Building a superpotential for the Debye-screened Cornell potential for strangeonium, one function at a time

In the continuum in three dimensions, H = −2∇² + V(r), in GeV and GeV⁻¹, for two quarks of mass 0.5, with V(r) = −0.5e^(−0.2r)/r + (1 − e^(−0.2r)). Bound the lowest level E with ℓ = 0 and with ℓ = 1 by factorizing H. Errors are relative to the binding energy below V(∞) = 1.

Bounds are rounded outwards (lower ones down, upper ones up). Errors come from the printed numbers, unless stated otherwise.

For ℓ = 0 and any φ(r), let A = d/dr − 1/r + φ. On reduced radial functions H = 2A†A + L, where L = V + 2(φ′ + 2φ/r − φ²), so E ≥ inf L (Barta), as A†A ≥ 0. If the solution of Au = 0 has a finite norm and energy, it gives the upper bound ⟨L⟩. Maximizing inf L is a convex problem. Of 27 candidate terms, each step adds the one that does best and can be rounded and proved in interval arithmetic, with near ties going to the shorter formula. A few of the others, picked by rank, are compared with it, using unrounded and uncertified optima. The tables give each step's bounds, L at a few radii, and the time to round and prove the lower bound. Errors are measured from the middle of the node count's interval.

1. Alone, a constant leaves an error of 23%. Using 1/(10 + r) instead would make it 1.7 times as large, and using e^(−0.1r) instead would make it 1.9 times as large. With φ = 0.35, L = 1.4/r + 0.755 − 0.5e^(−0.2r)/r − e^(−0.2r) ≥ 0.581, tightest at r ≈ 2.9. Here u = r exp(−0.35r).
2. Adding r e^(−0.1r) removes 95% of the error. That gain would be 93% as large with r/(100 + r²), 72% with e^(−0.5r) and under 1% with 1/r. With φ = 0.15 + 0.07475r e^(−0.1r), L = 0.6/r + 0.955 + 0.4485e^(−0.1r) − 0.0598r e^(−0.1r) − 0.5e^(−0.2r)/r − e^(−0.2r) − 0.011175125r²e^(−0.2r) ≥ 0.6562, tightest at r ≈ 1.8 and 6.8. Here u = r exp(−0.15r + 7.475e^(−0.1r) + 0.7475r e^(−0.1r)).
3. Adding r/√(4 + r²) removes 71% of the error. That gain would be 97% as large with r e^(−0.5r), 90% with r/(100 + r²) and under 1% with 1/r. With φ = 0.1295 + 0.0687r e^(−0.1r) + 0.0382r/√(4 + r²), φ′ = 0.00687(10 − r)e^(−0.1r) + 0.1528/(4 + r²)^(3/2) and L ≥ 0.6588, tightest at r ≈ 0.93, 2.3 and 5.2.
4. Adding r e^(−0.01r²) removes 86% of the error. That gain would be 69% as large with 1/(5 + r). With φ = 0.1292 + 0.089r e^(−0.1r) + 0.02493r/√(4 + r²) − 0.012063r e^(−0.01r²), φ′ = 0.0089(10 − r)e^(−0.1r) + 0.09972/(4 + r²)^(3/2) + 0.00024126(r² − 50)e^(−0.01r²) and L ≥ 0.65972, tightest at r ≈ 1.0, 3.1 and 7.9.
5. Adding 1/(2 + r) removes 38% of the error. That gain would be 86% as large with r/(1 + r²). With φ = 0.16 + 0.084r e^(−0.1r) + 0.0145r/√(4 + r²) − 0.011067r e^(−0.01r²) − 0.06916/(2 + r), φ′ = 0.0084(10 − r)e^(−0.1r) + 0.058/(4 + r²)^(3/2) + 0.00022134(r² − 50)e^(−0.01r²) + 0.06916/(2 + r)² and L ≥ 0.659776, tightest at r ≈ 0.59, 2.8 and 7.9.

A validated node count gives 0.65986865 < E < 0.65986866.
step | lower | error | upper | error | L(0.6) | L(2) | L(3.8) | L(6.2) | L(10) | time
1 | 0.581 | 23% | 0.6687 | 2.6% | 1.462 | 0.617 | 0.594 | 0.668 | 0.753 | 5 ms
2 | 0.6562 | 1.1% | 0.659916 | 0.014% | 0.7140 | 0.6564 | 0.6595 | 0.6566 | 0.6667 | 20 ms
3 | 0.6588 | 0.31% | 0.659926 | 0.017% | 0.6602 | 0.6589 | 0.6590 | 0.6593 | 0.6738 | 60 ms
4 | 0.65972 | 0.044% | 0.6598708 | 0.00063% | 0.66148 | 0.65981 | 0.65973 | 0.65976 | 0.66025 | 0.1 s
5 | 0.659776 | 0.027% | 0.6598705 | 0.00054% | 0.659781 | 0.659847 | 0.659801 | 0.659811 | 0.660295 | 0.1 s

Refitting without one term multiplies the final unrounded error by 6.0 (a constant), 42 (r e^(−0.1r)), 4.9 (r/√(4 + r²)), 9.6 (r e^(−0.01r²)) and 1.6 (1/(2 + r)). At step 5 the dual optimum (uncertified), the lowest-energy distribution that these terms can't rule out, puts probabilities 0.041, 0.640 and 0.319 at r ≈ 0.647, 2.79 and 7.44. Its ⟨r⟩ ≈ 4.19 and ⟨V⟩ ≈ 0.427 compare with the true 4.11 and 0.426.

For ℓ = 1, L = V + 2(φ′ + 4φ/r − φ²).

1. Alone, a constant leaves an error of 56%. Using 1/(20 + r) instead would make it about the same, and using e^(−0.05r) instead would make it 1.2 times as large. With φ = 0.254, L = 2.032/r + 0.870968 − 0.5e^(−0.2r)/r − e^(−0.2r) ≥ 0.8707, tightest at r ≈ 4.5 and ∞. Here u = r² exp(−0.254r).
2. Adding r e^(−0.1r) removes 95% of the error. That gain would be 99% as large with r/(100 + r²). With φ = 0.1 + 0.0561r e^(−0.1r), L = 0.8/r + 0.98 + 0.561e^(−0.1r) − 0.03366r e^(−0.1r) − 0.5e^(−0.2r)/r − e^(−0.2r) − 0.00629442r²e^(−0.2r) ≥ 0.9149, tightest at r ≈ 3.7 and 9.0. Here u = r² exp(−0.1r + 5.61e^(−0.1r) + 0.561r e^(−0.1r)).
3. Adding r/√(25 + r²) removes 77% of the error. That gain would be 80% as large with 1/(2 + r). With φ = 0.097 + 0.0324r e^(−0.1r) + 0.107r/√(25 + r²), φ′ = 0.00324(10 − r)e^(−0.1r) + 2.675/(25 + r²)^(3/2) and L ≥ 0.91666, tightest at r ≈ 4.0 and 10.

A validated node count gives 0.91717727 < E < 0.91717728.
step | lower | error | upper | error | L(2) | L(4.8) | L(7.8) | L(12) | L(20) | time
1 | 0.8707 | 56% | 0.9221 | 5.9% | 1.0491 | 0.8715 | 0.9079 | 0.9458 | 0.9538 | 6 ms
2 | 0.9149 | 2.7% | 0.91751 | 0.40% | 0.9294 | 0.9155 | 0.9153 | 0.9173 | 0.9399 | 10 ms
3 | 0.91666 | 0.62% | 0.9171864 | 0.011% | 0.92593 | 0.91676 | 0.91682 | 0.91684 | 0.92200 | 50 ms

At step 2 the dual optimum (uncertified), the lowest-energy distribution that these terms can't rule out, puts probabilities 0.24 and 0.76 at r ≈ 3.9 and 9.0. Its ⟨r⟩ ≈ 7.78 and ⟨V⟩ ≈ 0.743 compare with the true 8.32 and 0.745.

These factorizations alone put the excitation energy between 0.25678 and 0.25742.